Bounds along a uniform stretch of He₃H⁵⁺ (line)

Two electrons move in the continuum around fixed nuclei: He(1), He(2), H and He(3) lie on a line in that order, with spacing R. In atomic units Ĥ = h₁ + h₂ + 1/r₁₂ + 12.3333…/R, with h = −∇²/2 − 2/r_He(1) − 2/r_He(2) − 1/r_H − 2/r_He(3), and the last term of Ĥ is the Coulomb energy among the centres. The point group is C∞v, of whose rotations about the z axis only multiples of 45° are used to sort the states. Enclose the lowest singlet and triplet at R = 0.8, 1.25 and 2.5, and the two-electron levels between those sizes.

Bounds are rounded outwards (lower ones down, upper ones up), with a²L rounded down and the tangents' coefficients up. Gaps come from the printed numbers.

Certified lower bounds on the lowest few levels of h are:

R | 1σ | 2σ | 3σ | 4σ | 1π
0.8 | −6.979 | −5.547 | −4.247 | −2.853 | −3.549
1.25 | −5.318 | −4.380 | −3.982 | −2.923 | −2.846
2.5 | −3.621 | −3.259 | −3.086 | −2.399 | −1.924

The electrons' repulsion is positive, so filling those levels gives a lower bound, called bare. Bazley's bound restores part of the repulsion, by the Cauchy–Schwarz inequality 1/r₁₂ ≥ (Q r₁₂ Q)⁻¹ on a set Q of orbital pairs. Correlated Gaussians give the upper bound. If that lies below Bazley's bound ρ on the next level of the same symmetry (or a later one, if several are treated together), their residual, weighted by the inverse kinetic energy, gives a third lower bound (Temple and Lehmann). The lowest singlet has no node and so is totally symmetric, while for other spins the lower bounds are taken over every symmetry and Gaussians are tried in the likeliest. The leading configurations' weights are uncertified. These first tables omit the Coulomb energy among the centres, and give in brackets the gap to the upper bound as a share of the trial function's mean electron repulsion W.

R | lowest singlet found | W | bare | Bazley | ρ | best enclosure
0.8 | ¹Σ⁺ (1σ)² 94% | 1.134 | −13.958 | −12.766 (7.0%) | −11.602 | [−12.687355, −12.687160] (0.017%)
1.25 | ¹Σ⁺ (1σ)² 89%, 1σ 2σ 4% | 0.887 | −10.636 | −9.643 (6.3%) | −9.149 | [−9.588038, −9.587381] (0.074%)
2.5 | ¹Σ⁺ 1σ 2σ 56%, (1σ)² 31% | 0.445 | −7.242 | −6.536 (4.8%) | −6.509 | [−6.536, −6.5146] (4.8%)

R | lowest triplet found | W | bare | Bazley | ρ | best enclosure
0.8 | ³Σ⁺ 1σ 2σ 99% | 0.648 | −12.526 | −11.867 (2.3%) | −10.493 | [−11.851992, −11.851814] (0.027%)
1.25 | ³Σ⁺ 1σ 2σ 94%, 1σ 3σ 4% | 0.431 | −9.698 | −9.239 (1.7%) | −8.706 | [−9.232027, −9.231601] (0.099%)
2.5 | ³Σ⁺ 1σ 3σ 99% | 0.198 | −6.880 | −6.509 (3.7%) | −6.202 (above two levels) | [−6.5028, −6.5016] (0.61%)

R | triplet − singlet with Bazley's bounds | with the best
0.8 | [0.820160, 0.914186] | [0.835168, 0.835541]
1.25 | [0.348381, 0.411399] | [0.355354, 0.356437]
2.5 | [0.0056, 0.0344] | [0.0118, 0.0344]

Scaling lengths by R turns R²Ĥ into a kinetic energy plus R times a fixed potential, so for the total energy R²E is concave. At each size a, adding the centres' unrounded energy gives totals L ≤ E ≤ U. Chords of a²L bound R²E from below, and the trial function, of kinetic energy T, gives the tangent a²T + a(U − T)R from above. U is raised by 0.0001, which covers the rounding of T for R ≥ a/2.

a | singlet [L, U] | T | a²L | tangent | halfway to the next size
0.8 | [2.7293, 2.7297] | 4.7936 | 1.7467 | 3.0680 − 1.6511R | E(1.025) ∈ [1.03, 1.31]
1.25 | [0.2786, 0.2794] | 3.5917 | 0.4353 | 5.6121 − 4.1403R | E(1.875) ∈ [−1.37, −0.61]
2.5 | [−1.6027, −1.5811] | 3.7206 | −10.0169 | 23.2538 − 13.2542R | —

a | triplet [L, U] | T | a²L | tangent | halfway to the next size
0.8 | [3.5646, 3.5650] | 5.4643 | 2.2813 | 3.4972 − 1.5194R | E(1.025) ∈ [1.55, 1.85]
1.25 | [0.6346, 0.6352] | 3.9904 | 0.9915 | 6.2350 − 4.1940R | E(1.875) ∈ [−1.26, −0.46]
2.5 | [−1.5695, −1.5681] | 3.8520 | −9.8094 | 24.0750 − 13.5502R | —